Handy–Bessis bounds for the potential −5/r + 0.25r⁴ (four dimensions, ℓ = 2)

A particle in four dimensions has H = p² + V(r), with V = −5/r + 0.25r⁴ and ħ = 2m = 1. Its angular momentum is ℓ = 2. Bound the lowest level of this sector, E₀.

Bounds, including derived ones, are rounded outwards (lower ones down, upper ones up). Widths come from the printed numbers.

The reduced radial function u obeys −u″ + Uu = Eu, with U = 8.75r⁻² − 5r⁻¹ + 0.25r⁴, and vanishes at the origin like r^(7/2). The lowest state has no node, so μₜ = ∫rᵗ Gu dr, with G = r^(7/2), are the moments of a positive measure. For a test function Gh, (H − E)Gh = GR with
  R = −h″ − 7r⁻¹h′ + (0.25r⁴ − 5r⁻¹ − E)h.
At E = E₀, ∫GRu dr = 0. Taking h = rᵗ gives
  0.25μₜ₊₄ − Eμₜ − 5μₜ₋₁ − t(t + 6)μₜ₋₂ = 0
With μ₀ = 1, in terms of E, μ₁, μ₋₁, μ₂ and μ₃,
  μ₄ = 4E + 20μ₋₁
  μ₅ = 20 + 4Eμ₁ + 28μ₋₁
  μ₆ = 64 + 20μ₁ + 4Eμ₂
  μ₇ = 108μ₁ + 20μ₂ + 4Eμ₃

Their Hankel matrix must be positive, also when weighted by r⁻¹. For instance,
  μ₂μ₄ − μ₃² = 4Eμ₂ + 20μ₂μ₋₁ − μ₃² ≥ 0
  μ₃μ₅ − μ₄² = −16E² + 20μ₃ − 160Eμ₋₁ + 4Eμ₁μ₃ + 28μ₃μ₋₁ − 400μ₋₁² ≥ 0
Where that fails, some h has R > 0, which the integral above forbids at E₀. At E = 4.4,
  h = r⁴ − 13r³ + 63.5r² − 138r + 112.86
  h′ = 4r³ − 39r² + 127r − 138
  h″ = 12r² − 78r + 127
  R = 0.25r⁸ − 3.25r⁷ + 15.875r⁶ − 34.5r⁵ + 23.815r⁴ + 52.2r³ − 254.4r² + 640.7r − 822.584 + 401.7r⁻¹
R is positive for r > 0, with minimum 0.10 at r ≈ 2.42. As h > 0 too, the local energy E + R/h exceeds E, and E₀ > 4.4 (Barta).
At E = 9,
  h = r⁴ − 7r³ + 10r² + 22r − 47.3
  h′ = 4r³ − 21r² + 20r + 22
  h″ = 12r² − 42r + 20
  R = 0.25r⁸ − 1.75r⁷ + 2.5r⁶ + 5.5r⁵ − 20.825r⁴ + 58r³ − 95r² − 59r + 155.7 + 82.5r⁻¹
R is positive for r > 0, with minimum 0.23 at r ≈ 2.33. Here h changes sign at r ≈ 2.54. Kept only where h < 0, so that hR < 0, the test function is a trial state of energy below E, so E₀ < 9.
The table has the best bounds found as more moments are used, each with an exactly checked h. Diagonalization guides the search for E. The interval's width is relative to the first excitation energy in this sector, E₁ − E₀ ≈ 6.35.

moments up to | matrix size | E₀ | width | seconds
r⁴ | 3 | none | — | 0.01
r⁶ | 4 | ≥ 2.3 | — | 0.02
r⁸ | 5 | [4.53, 7.6] | 0.48 | 0.03
r¹⁰ | 6 | [4.62, 4.865] | 0.039 | 0.04
r¹² | 7 | [4.811, 4.864] | 0.0083 | 0.04
r¹⁴ | 8 | [4.812, 4.8215] | 0.0015 | 0.05
r¹⁶ | 9 | [4.81938, 4.8212] | 2.9×10⁻⁴ | 0.07
r²⁰ | 11 | [4.819761, 4.819819] | 9.1×10⁻⁶ | 0.1
r²⁴ | 13 | [4.8197804, 4.8197823] | 3.0×10⁻⁷ | 0.2

With moments up to r¹⁰: without the matrix weighted by r⁻¹, only E₀ ≥ 4.43 is found. Any positive factor may multiply both the measure and the test function, which changes the recursion. With moments up to r¹⁰, and factors scaled to the diagonalized state's size:

factor | E₀ | width
exp(−r) | [4.787, 5.00] | 0.034
exp(−3r) | [4.75, 4.97] | 0.035
exp(−6r) | [4.63, 5.6] | 0.15
exp(−0.3r²) | [4.811, 4.851] | 0.0063
exp(−0.8r²) | [4.8172, 4.828] | 0.0017
exp(−2r²) | [−117.8, 6.3] | 20

With the factor exp(−0.8r²),
  R = −h″ + (3.2r − 7r⁻¹)h′ + (0.25r⁴ − 2.56r² + 12.8 − 5r⁻¹ − E)h
  0.25μₜ₊₄ − 2.56μₜ₊₂ + [3.2(t + 4) − E]μₜ − 5μₜ₋₁ − t(t + 6)μₜ₋₂ = 0
At E = 4.73,
  h = r⁴ − 10r³ + 36r² − 45r + 56
  h′ = 4r³ − 30r² + 72r − 45
  h″ = 12r² − 60r + 72
  R = 0.25r⁸ − 2.5r⁷ + 6.44r⁶ + 14.35r⁵ − 57.29r⁴ − 66.5r³ + 387.56r² − 417.15r + 100.92 + 35r⁻¹
R is positive for r > 0, with minimum 0.39 at r ≈ 1.89. Also h > 0, so E₀ > 4.73.
At E = 4.834,
  h = r⁴ − 3r³ − 2.1r² + 7.9r − 26.7
  h′ = 4r³ − 9r² − 4.2r + 7.9
  h″ = 12r² − 18r − 4.2
  R = 0.25r⁸ − 0.75r⁷ − 3.085r⁶ + 9.655r⁵ + 19.467r⁴ − 77.922r³ + 13.1834r² + 179.7114r − 218.5922 + 78.2r⁻¹
R is positive for r > 0, with minimum 0.060 at r ≈ 1.66. Here h changes sign at r ≈ 3.56, so E₀ < 4.834.

moments up to | E₀ with this factor | width | seconds
r⁴ | none | — | 0.01
r⁶ | [4.0, 5.6] | 0.25 | 0.03
r⁸ | [4.75, 4.830] | 0.013 | 0.04
r¹⁰ | [4.8172, 4.828] | 0.0017 | 0.04
r¹² | [4.81936, 4.8206] | 2.0×10⁻⁴ | 0.05
r¹⁴ | [4.81967, 4.819794] | 2.0×10⁻⁵ | 0.06
r¹⁶ | [4.8197793, 4.819793] | 2.2×10⁻⁶ | 0.08
r²⁰ | [4.81978115, 4.81978133] | 2.8×10⁻⁸ | 0.1

Perturbation theory about the Coulomb potential −21/r, whose lowest state is r^(7/2) exp(−3r), multiplies that state by 1 + h₁ + h₂ + …, with
  h₁ = (414720r − 17325r² − 7700r³ − 3465r⁴ − 1512r⁵)/181440
Its partial sums, of the terms as rounded, compare with the best bounds on E₀ as follows.

order | energy term | sum | (sum − nearer bound)/(E₁ − E₀)
0 and 1 | 1573/252 ≈ 6.24 | 6.24 | 0.22
2 | ≈ −2.61 | 3.63 | −0.19
3 | ≈ 3.47 | 7.10 | 0.36
4 | ≈ −30.15 | −23.05 | −4.4
5 | ≈ 695.48 | 672.43 | 110

Let E* be the lowest level for ℓ = 3. With test functions r^(9/2) exp(−0.8r²) h,
  R = −h″ + (3.2r − 9r⁻¹)h′ + (0.25r⁴ − 2.56r² + 16 − 5r⁻¹ − E)h
  0.25μₜ₊₄ − 2.56μₜ₊₂ + [3.2(t + 5) − E]μₜ − 5μₜ₋₁ − t(t + 8)μₜ₋₂ = 0
  μ₄ = −64 + 4E + 20μ₋₁ + 10.24μ₂
  μ₅ = 20 − 76.8μ₁ + 4Eμ₁ + 36μ₋₁ + 10.24μ₃
  μ₆ = (−359600 + 25600E + 12500μ₁ + 128000μ₋₁ + 9536μ₂ + 2500Eμ₂)/625
At E = 7.73,
  h = r⁴ − 10r³ + 33r² − 40r + 39.5
  h′ = 4r³ − 30r² + 66r − 40
  h″ = 12r² − 60r + 66
  R = 0.25r⁸ − 2.5r⁷ + 5.69r⁶ + 15.6r⁵ − 53.535r⁴ − 81.3r³ + 384.99r² − 293.8r − 133.335 + 162.5r⁻¹
R is positive for r > 0, with minimum 0.19 at r ≈ 2.12. Also h > 0, so E* > 7.73.
At E = 7.85,
  h = r⁴ − 2r³ − 5.94r² + 11.6r − 34.2
  h′ = 4r³ − 6r² − 11.88r + 11.6
  h″ = 12r² − 12r − 11.88
  R = 0.25r⁸ − 0.5r⁷ − 4.045r⁶ + 8.02r⁵ + 27.6064r⁴ − 70.196r³ − 36.875r² + 227.36r − 217.93 + 66.6r⁻¹
R is positive for r > 0, with minimum 0.015 at r ≈ 1.62. Here h changes sign at r ≈ 3.53, so E* < 7.85.
Moments up to r²⁰ put E* in [7.83578258, 7.83578277], and E* − E₀ in [3.01600125, 3.01600162].